Weighted clusters for the spin-1/2 XXZ model on the square-hexagon-dodecagon lattice, J = (1, 1, 1), Δ = 3

Spins 1/2 sit on the infinite square-hexagon-dodecagon lattice (4.6.12). Its 2D cell has twelve sites (A1 to A12), and A10(−1,1) is A10 shifted by (−1,1) cells. Each cell's 18 bonds form three symmetry classes:
class 1, J₁ = 1: A1–A4, A2–A3, A5–A6, A7–A9, A8–A11, A10–A12 (making dimers)
class 2, J₂ = 1: A1–A2, A3–A4, A5–A11, A6–A8, A7–A10, A9–A12 (making dimers)
class 3, J₃ = 1: A1–A5, A2–A10(−1,1), A3–A8(0,1), A4–A9, A6–A7, A11–A12(−1,0) (making dimers)
H = Σ J (SˣᵢSˣⱼ + SʸᵢSʸⱼ + Δ SᶻᵢSᶻⱼ) counts each bond once, with Δ = 3 and ħ = 1. Bound the ground-state energy per site, e.

Bounds are rounded outwards (lower ones down, upper ones up). Gaps and percentages come from the printed numbers.

Let t₁, t₂, t₃ be the means of ⟨SˣSˣ + SʸSʸ⟩ over each class and z₁, z₂, z₃ those of ⟨SᶻSᶻ⟩ over each class. Then e = 0.5 t₁ + 0.5 t₂ + 0.5 t₃ + 1.5 z₁ + 1.5 z₂ + 1.5 z₃. One bond splits by its total Sᶻ, with levels −1.25, −0.25, 0.75. Term by term, e ≥ −(3/2) × 1.25 = −1.8750.

Any state bounds e from above. These repeat a unit along the given cell vectors, perhaps with commuting or disjoint gates on top, so that interval arithmetic can evaluate them on the infinite lattice.
optimized unit | repeated by | e ≤
twelve unentangled spins | (1,0) (0,1) | −1.125 + 10⁻⁶
twelve spins with 18 commuting gates exp(−iθSᶻSᶻ), one a bond, in local axes | (1,0) (0,1) | −1.1850
two 12-site clusters | (1,0) (1,−2) | −1.1770
one 12-site cluster joined by two 4-site gates | (1,0) (0,1) | −1.1870

For Anderson's cluster bound, spread one cell's total couplings, 6 for t₁, 6 for t₂, 6 for t₃, 18 for z₁, 18 for z₂ and 18 for z₃, over the matching terms in a cluster, to make an operator W. Averaged over its symmetry copies, ⟨W⟩ = 12e in the ground state, so e ≥ λ/12 for its lowest eigenvalue λ. The weights can be tuned, and other terms added with weights that cancel over equivalent places, since neither changes that average. These are six of 50 clusters tried with tuned weights, each the best trade-off of bound and simplicity in its size range, except V, picked as a weaker contrast:
I, a class-1 bond with its four neighbours: A1, A4, A2, A3, A5, A9
II, A1 with its three neighbours and four further sites: A1, A4, A5, A2, A3, A6, A10(−1,1), A11
III, a class-3 bond with its four neighbours and four further sites: A1, A5, A4, A6, A2, A11, A3, A8, A12(−1,0), A10(−1,1)
IV, a hexagon with its six neighbours: A1, A4, A9, A7, A6, A5, A2, A3, A8, A10, A11, A12
V, a square with its four neighbours and four further sites: A1, A2, A3, A4, A5, A9, A8(0,1), A10(−1,1), A6, A7, A11(0,1), A12(−1,1)
VI, a class-3 bond with its four neighbours and eight further sites: A1, A5, A4, A6, A2, A11, A3, A8, A7, A9, A12(−1,0), A10(−1,1), A3(0,−1), A8(0,1)

The table has certified lower bounds on e, with the number of free weights in brackets. The gap is from a row's best bound to the best trial state's energy, relative to that energy's magnitude, 1.1870.
cluster | sites | bonds by class | equal weights | tuned weights | added pair terms | added four-site terms | gap | seconds
I | 6 | 2+2+2 | −1.2430 | −1.2107 (2) | none free | −1.2107 (3) | 2.0% | 0.2
II | 8 | 3+3+2 | −1.2277 | −1.1945 (10) | −1.1924 (26) | not run | 0.45% | 0.7
III | 10 | 4+4+3 | −1.2287 | −1.1909 (6) | −1.1900 (14) | not run | 0.25% | 0.7
IV | 12 | 6+6+3 | −1.2162 | −1.1888 (2) | none free | not run | 0.15% | 0.9
V | 12 | 6+2+6 | −1.2456 | −1.1953 (4) | −1.1888 (10) | not run | 0.15% | 2
VI | 14 | 5+4+7 | −1.2062 | −1.1882 (12) | −1.1875 (50) | not run | 0.042% | 36
On VI, tuned weights close 94% of the gap from −1.2062 and added pair terms 3.6%.

Number the sites of III from 1 to 10. Each row's terms share its weight evenly.
for | terms | equal weight | mean in a ground state of that W | tuned weight
t₁ | 1–3, 2–4 | 3 | −0.102 | 4.5
t₁ | 5–7, 6–8 | 3 | −0.094 | 1.5
t₂ | 1–5, 2–6 | 3 | −0.072 | 4.6
t₂ | 3–7, 4–8 | 3 | −0.194 | 1.4
t₃ | 1–2 | 2 | −0.135 | 3.1
t₃ | 5–10, 6–9 | 4 | −0.225 | 2.9
z₁ | 1–3, 2–4 | 9 | −0.221 | 9.2
z₁ | 5–7, 6–8 | 9 | −0.208 | 8.8
z₂ | 1–5, 2–6 | 9 | −0.207 | 25.3
z₂ | 3–7, 4–8 | 9 | −0.240 | −7.3
z₃ | 1–2 | 6 | −0.233 | 17.3
z₃ | 5–10, 6–9 | 12 | −0.242 | 0.7
Equal weights let t₂ be −0.194 on 3–7 but −0.072 on the equivalent 1–5. Tuning gives these two terms the weights 0.70 and 2.3, and both means become −0.091 in a mixture of the tuned W's lowest states. For total Sᶻ = 0, 1, 2, 3, 4, W's lowest levels are −14.2907, −14.1365, −13.7974, −13.3772, −5.5219, and no other sector goes below the least of them. With these rounded weights, interval Cholesky factorization proves W ≥ −14.2908, so e ≥ −1.1909.

That optimum still tells apart operators that the lattice makes equivalent. Added terms equalize the set below, the best of up to four tried, using one of the eight further free weights.
added terms | mean beforehand | weight
Sᶻ₁Sᶻ₈, Sᶻ₂Sᶻ₇ | −0.224 | 4.8
Sᶻ₃Sᶻ₁₀, Sᶻ₄Sᶻ₉ | −0.230 | −4.8
The twelve earlier weights are now 3.6, 2.4, 4.6, 1.4, 3.9, 2.1, 14.1, 3.9, 25.5, −7.5, 12.4, 5.6. With this rounding, W ≥ −14.2825, so e ≥ −1.1903, a gain of 0.0006. The table's −1.1900 comes from a separate certificate, with all 14 free weights tuned to seven decimals.

The best lower bound is the table's entry for VI with added pair terms, whose certificate isn't printed. So −1.1875 ≤ e ≤ −1.1870. Quantum Monte Carlo on 768 sites at temperature 1/40 gives an uncertified −1.1873 ± 0.0002.

Retuning cluster IV, without added terms, at other values of Δ gives these bounds, beside some of its uncertified means:
Δ | e ≥ | z₁ | z₂ | z₃
0 | −0.4438 | −0.06 | −0.07 | −0.07
1 | −0.5860 | −0.12 | −0.14 | −0.12
2 | −0.8495 | −0.21 | −0.22 | −0.21
4 | −1.5473 | −0.24 | −0.24 | −0.24
5 | −1.9127 | −0.24 | −0.24 | −0.24
7 | −2.6519 | −0.25 | −0.25 | −0.25
Used as a trial state at another Δ, the original ground state has energy e + (0.5 z₁ + 0.5 z₂ + 0.5 z₃)(Δ − 3), which can't be below that row's bound. Since e ≤ −1.1870, Δ = 4 gives 0.5 z₁ + 0.5 z₂ + 0.5 z₃ ≥ (−1.5473 + 1.1870)/1 ≥ −0.361 and Δ = 2 gives 0.5 z₁ + 0.5 z₂ + 0.5 z₃ ≤ (−0.8495 + 1.1870)/(−1) ≤ −0.337.